Three polarized electrons on a sphere around a monopole

Three polarized electrons move on a continuous sphere of radius R = 3 bohr, pierced evenly by nine flux quanta (all Landau levels, no Zeeman term). In units of R and ħ²/mR², and with kinetic momenta π, H = Σ½πᵢ² + ΣV over three pairs, with V = 3/r along the chord r. E is the lowest level with L = 7/2.

Bounds are rounded outwards (lower ones down, upper ones up). Gaps come from the printed numbers.

Shells l = 9/2, 11/2, 13/2, 15/2, … have energies 2.25, 7.75, 14.25, 21.75, … This symmetry first occurs in the configuration (9/2)³, and has 1, 4, 4, 3, 1, 8, 3, … multiplets at kinetic energies 6.75, 12.25, 17.75, 18.75, 23.25, 24.25, 26.25, … So r ≤ 2 gives E ≥ 6.75 + 3 × 1.5 = 11.25.

In Legendre polynomials 1/r = ΣPₖ and r = 4/3 − (4/5)P₁ − (4/21)P₂ − (4/45)P₃ − (4/77)P₄ − … By exchange symmetry and angular momentum J, that state and the first of some other symmetries have these numbers of pairs.
pair | J | ⟨1/r⟩ = ⟨P₀⟩ + ⟨P₁⟩ + … | ⟨r⟩ | L = 7/2 | L = 5/2 | L = 3/2 | L = 11/2
(9/2)², antisymmetric | 2 | 1 − 87/121 + 43/121 − 161/1573 + 3/1573 + … = 1932/3553 | 1.8495 | 52/33 | 5/6 | 0 | 17/33
(9/2)², antisymmetric | 4 | 1 − 59/121 + 1/121 + 2429/20449 − 1051/20449 + … ≈ 0.59232 | 1.7138 | 60/143 | 13/22 | 24/11 | 170/143
(9/2)², antisymmetric | 6 | 1 − 15/121 − 32/121 + 1120/20449 + 984/20449 + … ≈ 0.70436 | 1.4758 | 1/165 | 52/33 | 9/11 | 56/165
(9/2)², antisymmetric | 8 | 1 + 45/121 − 12/121 − 2940/20449 − 1116/20449 + … ≈ 1.0634 | 1.0707 | 714/715 | 0 | 0 | 684/715
For L = 7/2, first order is 6.75 + 3 × (0.8568 + 0.2485 + 0.0043 + 1.0619), so E ≤ 13.265. Bazley's V ≥ Π(ΠV⁻¹Π)⁻¹Π, with Π projecting on this configuration, puts 1/⟨r⟩ for ⟨1/r⟩, giving 6.75 + 3 × (0.8520 + 0.2448 + 0.0041 + 0.9327) ≈ 12.851, but the untouched levels start at 12.25, so only that much is proved.

Projecting V + c on all products under a kinetic cut leaves the others above cut − 3c. For example 1/(V + 13.7) ≈ 0.0611 − 0.00822P₁ − 0.00621P₂ − 0.00491P₃ − … Against Rayleigh–Ritz there, relative to the Coulomb shift 6.33:
cut | multiplets | c | lower | upper | gap | time
18.75 | 9 | 1.8 | 13.056 | 13.099 | 0.68% | 50 ms
29.75 | 24 | 5.5 | 13.073 | 13.087 | 0.22% | 0.14 s
38.25 | 49 | 8.3 | 13.0775 | 13.0850 | 0.12% | 0.37 s
54.25 | 109 | 13.7 | 13.0802 | 13.0835 | 0.052% | 2.1 s
At the last cut c = 0 would give 13.0756. Altogether 13.0802 ≤ E ≤ 13.0835. In the trial state's main configurations, the projected (and trial) state has weight 0.976 (0.976) in (9/2)³, 0.022 (0.022) in (9/2)²(11/2) and 0.002 (0.002) in (9/2)(11/2)², and its pairs average P₁ ≈ −0.343 (−0.343), P₂ ≈ 0.097 (0.097) and P₃ ≈ −0.059 (−0.059).

The same method encloses those other symmetries' lowest levels.
symmetry | first in | first order | lowest level | against E
L = 5/2 | (9/2)³ | 6.75 + 3 × (0.4531 + 0.3500 + 1.1099) ≈ 12.489 | [12.46510, 12.46530] | 0.61490 to 0.61840 below
L = 3/2 | (9/2)³ | 6.75 + 3 × (1.2923 + 0.5763) ≈ 12.356 | [12.34092, 12.34106] | 0.73914 to 0.74258 below
L = 11/2 | (9/2)³ | 6.75 + 3 × (0.2801 + 0.7042 + 0.2391 + 1.0173) ≈ 13.472 | [13.2779, 13.2825] | 0.1944 to 0.2023 above